Quantum free energy of a well with a radial sextic term at T = 1/3

With ħ and Boltzmann's constant 1, H = (p_x² + p_y²)/2 + V on the whole plane, and V = −y² + (1/8)(x² + y²)³. Bound F = −T ln Z, where Z = tr e^(−H/T).

Bounds are rounded outwards (lower ones down, upper ones up), and the gaps between them come from the printed numbers, unless stated otherwise.

Expanded, V = (1/8)x⁶ + (3/8)x⁴y² + (3/8)x²y⁴ + (1/8)y⁶ − y².

Take a Gaussian state centred at 0 with covariances [1/3, 0; 0, 4/9] in position and [7/9, 0; 0, 2/3] in momentum. By Wick, ⟨x⁶⟩ = 5/9, ⟨x⁴y²⟩ = 4/27, ⟨x²y⁴⟩ = 16/81, ⟨y⁶⟩ = 320/243 and ⟨y²⟩ = 4/9, so ⟨H⟩ = 13/18 + 5/72 + 1/18 + 2/27 + 40/243 − 4/9 = 1247/1944. The covariances' product has eigenvalues (n + ½)² = 7/27, 8/27, and those Bose occupations give the entropy S = Σ[(n + 1)ln(n + 1) − n ln n] ≈ 0.2357. Any state has ⟨H⟩ − TS ≥ F (Gibbs–Bogoliubov), so F ≤ 0.5629.

Oscillator states |n,m⟩ of frequencies 8/5 and 6/5 have ⟨H⟩ ≈ 0.076294n³ + 0.18311n²m + 0.24414nm² + 0.18084m³ + 0.20599n² + 0.42725nm + 0.39334m² + 1.1662n + 0.34198m + 0.58300, whose lowest values are 0.583, 1.499, 2.031, 3.802, 4.287, 4.350. By Peierls's inequality their Boltzmann factors sum to at most Z, so all those with n, m ≤ 17 together give F ≤ 0.5583.

From below, V = (147/128)x² + (19/128)y² − 343/256 + P with P = ((1/8)x² + (1/8)y² + 7/16)(x² + y² − 7/4)² ≥ 0. Dropping P lowers every level, and leaves a harmonic well with floor −343/256 and ω² = 19/64, 147/64. The floor plus Σ T ln(2 sinh(ω/2T)), about −1.33984 + 0.20011 + 0.75422, gives F ≥ −0.3856.

Golden–Thompson, tr e^(A+B) ≤ tr e^A e^B, puts F above its classical value: Z ≤ (T/2π) ∫e^(−V/T). The first factor is 0.05305, and interval arithmetic puts the integral at most 33.46, so F ≥ −0.1913.

Jensen's inequality for paths about their centroid (Feynman–Hibbs) smears V with variance 1/(12T) = 1/4 into (1/8)x⁶ + (3/8)x⁴y² + (3/8)x²y⁴ + (1/8)y⁶ + (9/16)x⁴ + (9/8)x²y² + (9/16)y⁴ + (9/16)x² − (7/16)y² − 5/32. The same formula then bounds Z from below, with an integral of at least 3.343, so F ≤ 0.5766.

Another split, picked for its gap in a larger basis, is V = (27/8)x² + (19/8)y² − 27/4 + P with P = ((1/8)x² + (1/8)y² + 3/4)(x² + y² − 3)². Now keep P, and let Π project on the harmonic well's states of few quanta. The levels of ΠHΠ bound F from above. Replacing P by the smaller PΠ(ΠPΠ)⁻¹ΠP (Bazley–Fox) bounds it from below, and changes only finitely many harmonic levels, so the rest sum exactly. Gaps are relative to the estimated mean energy above V's minimum, Δ ≈ 1.62.
quanta | states | F ≥ | F ≤ | gap/Δ | time
1 | 3 | −0.576 | 0.992 | 97% | <0.01 s
2 | 6 | 0.291 | 0.483 | 12% | <0.01 s
4 | 15 | 0.384 | 0.415 | 1.9% | <0.01 s
6 | 28 | 0.3939 | 0.4017 | 0.48% | <0.01 s
8 | 45 | 0.3949 | 0.3971 | 0.14% | 0.01 s
12 | 91 | 0.39559 | 0.39578 | 0.012% | 0.03 s
16 | 153 | 0.395633 | 0.395646 | 0.00080% | 0.07 s
22 | 276 | 0.3956361 | 0.3956368 | 4.3×10⁻⁵% | 0.3 s
With 28 states the first levels lie in [0.435, 0.439], [1.15, 1.20], [1.84, 1.88], [2.67, 2.72], [2.91, 2.96], [3.77, 3.81]. With the first split, 45 states would leave an unrounded gap of 12% of Δ. That split's harmonic bound beats the first row's lower bound.

These are the bounds on F over a range of temperatures, with each simple method's parameters chosen anew.
T | harmonic: F ≥ | classical: F ≥ | 276 states | Gaussian: F ≤ | Peierls: F ≤ | Hibbs: F ≤
2/3 | −0.731 | −0.253 | [0.154, 0.155] | 0.401 | 0.354 | 0.221
1/3 | −0.386 | −0.192 | [0.395, 0.396] | 0.563 | 0.559 | 0.577
1/6 | −0.303 | −0.391 | [0.433, 0.434] | 0.576 | 0.576 | 1.069
1/12 | −0.289 | −0.620 | [0.436, 0.437] | 0.576 | 0.576 | 5.651